Casimir bounds for Ni₆Cu₃ as a triangular prism with all its sides capped

Sites 1…6 are Ni²⁺ (s = 1); sites 7, 8, 9 are Cu²⁺ (s = 1/2). H = Σ J Sᵢ·Sⱼ over 21 bonds (model values, cm⁻¹):
J = 60 on 1–7, 1–9, 2–7, 2–8, 3–8, 3–9, 4–7, 4–9, 5–7, 5–8, 6–8, 6–9
J = 20 on 1–2, 1–3, 1–4, 2–3, 2–5, 3–6, 4–5, 4–6, 5–6
Bound E₀, the lowest of its 5832 energies, by splitting H into solvable pieces.

Bounds are rounded outwards (lower ones down, upper ones up). Gaps, the slack and its shares come from the printed numbers.

If H is a sum of pieces, E₀ is at least the sum of their lowest eigenvalues. S(A) sums the spins on the sites A, so S(A)² = Σ s(s+1) + 2Σ Sᵢ·Sⱼ. Two such spins of sizes a and b, coupled to c (written a ⊗ b → c), have S(A)·S(B) = [c(c+1) − a(a+1) − b(b+1)]/2. Images are under the 12 symmetries generated by (2 3)(5 6)(7 9), (1 2)(4 5)(8 9) and (1 4)(2 5)(3 6).

Minimizing each bond, E₀ ≥ −9×20×1×(1 + 1) − 12×60×(1/2)×(1 + 1) = −1080. That would need S₁·S(2,3,4,7,9) = −3×2 − 2×1 = −8, below its minimum −5.

A star is a site with some of its neighbours. A linear program shares the couplings among stars:
  10 S₁·S(2,3,4,7,9) ≥ −10×1×(4 + 1) = −50 [6 images]
  50 S₇·S(1,2,4,5) ≥ −50×(1/2)×(4 + 1) = −125; likewise S₈·S(2,3,5,6) and S₉·S(1,3,4,6)
Pairs in several pieces get their full J: 2×10 = 20 on 1–2, 1–4; 50 + 10 = 60 on 1–7 (and pairs equivalent by symmetry). So E₀ ≥ −6×50 − 3×125 = −675. No weights do better: ⟨Sᵢ·Sⱼ⟩ = −1 on 1–2, 1–3, 2–3, 4–5, 4–6, 5–6; −1.75 on 1–4, 2–5, 3–6; −0.625 on 1–7, 1–9, 2–7, 2–8, 3–8, 3–9, 4–7, 4–9, 5–7, 5–8, 6–8, 6–9 obeys all such inequalities at this energy. But it makes S(1,4,7)² = 4.75 + 2×(−1.75 − 2×0.625) = −1.25, below its minimum 0.75.

Adding triangles:
  30 S₇·S(1,2,4,5) ≥ −30×(1/2)×(4 + 1) = −75; likewise S₈·S(2,3,5,6) and S₉·S(1,3,4,6)
  10 S(1,2,7)² ≥ 10×(1/2)×(3/2) = 7.5; likewise S(1,3,9)², S(2,3,8)², S(4,5,7)², S(4,6,9)² and S(5,6,8)²
  5 S(1,4,7)² ≥ 5×(1/2)×(3/2) = 3.75; likewise S(1,4,9)², S(2,5,7)², S(2,5,8)², S(3,6,8)² and S(3,6,9)²
Pairs in several pieces get their full J: 2×10 = 20 on 1–4; 30 + 20 + 10 = 60 on 1–7 (and pairs equivalent by symmetry). Subtract the squares' s(s+1) terms, 90×0.75 + 180×2 = 427.5. So E₀ ≥ −3×75 + 6×7.5 + 6×3.75 − 427.5 = −585. Bicliques such as S(1,5)·S(2,4,7) gain nothing.

S(A)², S(B)² and S(A)·S(B) commute, so mixed pieces are solvable too, bonded or not:
  (360/83) S₇·S(1…6) + (30/83) S(1…6)² is least at 1/2 ⊗ 3 → 5/2: (360/83)×(−2) + (30/83)×12 = −360/83 [3 images]
  −(400/83) S(1,2,3)·S(4,5,6) + (150/83) S(1,2,3)² + (150/83) S(4,5,6)² is least at 3 ⊗ 3 → 6: −(400/83)×9 + (150/83)×12 + (150/83)×12 = 0
  (4380/83) S₇·S(1,2,4,5) + (470/83) S(1,2,4,5)² is least at 1/2 ⊗ 2 → 3/2: (4380/83)×(−3/2) + (470/83)×6 = −3750/83 [3 images]
  −(360/83) S₁·S(5,6,8) + (120/83) S(5,6,8)² is least at 1 ⊗ 3/2 → 5/2: −(360/83)×(3/2) + (120/83)×(15/4) = −90/83 [6 images]
Pairs in several pieces get their full J: 940/83 + 300/83 + 240/83 + 3×60/83 = 20 on 1–2; 2×940/83 + 3×60/83 − 400/83 = 20 on 1–4; 940/83 + 3×60/83 − 2×360/83 − 400/83 = 0 on 1–5; 4380/83 + 360/83 + 240/83 = 60 on 1–7; 360/83 − 360/83 = 0 on 1–8 (and pairs equivalent by symmetry). Subtract the squares' s(s+1) terms, (720/83)×(3/4) + (8520/83)×2 = 17580/83. So E₀ ≥ −3×360/83 − 3×3750/83 − 6×90/83 − 17580/83 = −30450/83.

Any state's mean energy bounds E₀ from above. A collinear state with 2, 3, 4, 5 down frustrates 1–7, 1–9, 2–3, 2–5, 4–5, 6–8, 6–9 and gives −8×30 − 6×20 + 3×20 + 4×30 = −180. In a coupled state Sᵢ acts as gᵢS(A) (projection theorem), with g = 1 at first. Joining A to B adds the energy K times the product S(A)·S(B), where K = Σ J gᵢgⱼ over the bonds between them:
  Align S(1,4) to 2: g = 1/2, inner bonds 20×1 = 20.
  Align S(2,6) to 2: g = 1/2.
  Align S(3,5) to 2: g = 1/2.
  Align S(7,9) to 1: g = 1/2.
  S(2,6) with S(3,5), 2 ⊗ 2 → 1: product (2 − 6 − 6)/2 = −5, K = 4×20×(1/2)×(1/2) = 20, energy −100; g scales by 1/2 and 1/2.
  S(2,3,5,6) with S₈, 1 ⊗ 1/2 → 1/2: product (0.75 − 2 − 0.75)/2 = −1, K = 4×60×(1/4) = 60, energy −60; g scales by (2 − 1)/0.75 = 4/3 and −1/3.
  S(1,4) with S(2,3,5,6,8), 2 ⊗ 1/2 → 5/2: product (8.75 − 6 − 0.75)/2 = 1, K = 4×20×(1/3)×(1/2) = 40/3, energy 40/3; g scales by (6 + 1)/8.75 = 4/5 and 1/5.
  S(1…6,8) with S(7,9), 5/2 ⊗ 1 → 3/2: product (3.75 − 8.75 − 2)/2 = −3.5, K = 4×60×(2/5)×(1/2) + 4×60×(1/15)×(1/2) = 56, energy −196.
So E₀ ≤ 20 − 100 − 60 + 40/3 − 196 = −968/3, with S = 3/2.

method | certified E₀ | relative gap to −342.82
21 bonds | ≥ −1080.00 | 215%
+ 189 stars | ≥ −675.00 | 96.9%
+ 14 triangles | ≥ −585.00 | 71%
+ 30 bicliques | ≥ −585.00 | 71%
13 pieces as above | ≥ −366.87 | 7.0%
SDP, ⟨O†O⟩ ≥ 0 for O linear in the spins (6 moments, <0.1 s) | ≥ −564.01 | 65%
SDP, O quadratic (67 moments, <0.1 s) | ≥ −360.23 | 5.1%
collinear | ≤ −180.00 | 47%
coupled | ≤ −322.66 | 5.9%
diagonalization (blocks ≤ 272, <0.1 s) | −342.83 to −342.82 | 0

Uncertified ⟨Sᵢ·Sⱼ⟩, averaged over images, in the ground state (coupled state in brackets): −0.294 (−0.306) on 1–2, −0.668 (−0.500) on 1–4, −0.371 (−0.356) on 1–7. The last split's slack, −342.82 + 366.87 = 24.05, divides among its pieces by how far their means in that state (from unrounded correlations) exceed their minima:
piece | mean | minimum | share with images
−(400/83) S(1,2,3)·S(4,5,6) + (150/83) S(1,2,3)² + (150/83) S(4,5,6)² | 9.4 | 0 | 39%
(4380/83) S₇·S(1,2,4,5) + (470/83) S(1,2,4,5)² | −42.72 | −3750/83 | 31%
−(360/83) S₁·S(5,6,8) + (120/83) S(5,6,8)² | −0.25 | −90/83 | 21%
(360/83) S₇·S(1…6) + (30/83) S(1…6)² | −3.58 | −360/83 | 9%

Diagonalization finds S = 3/2 for the ground state. It puts other total spins, led by 1/2, above −339.59, so at least 3.23 cm⁻¹ higher.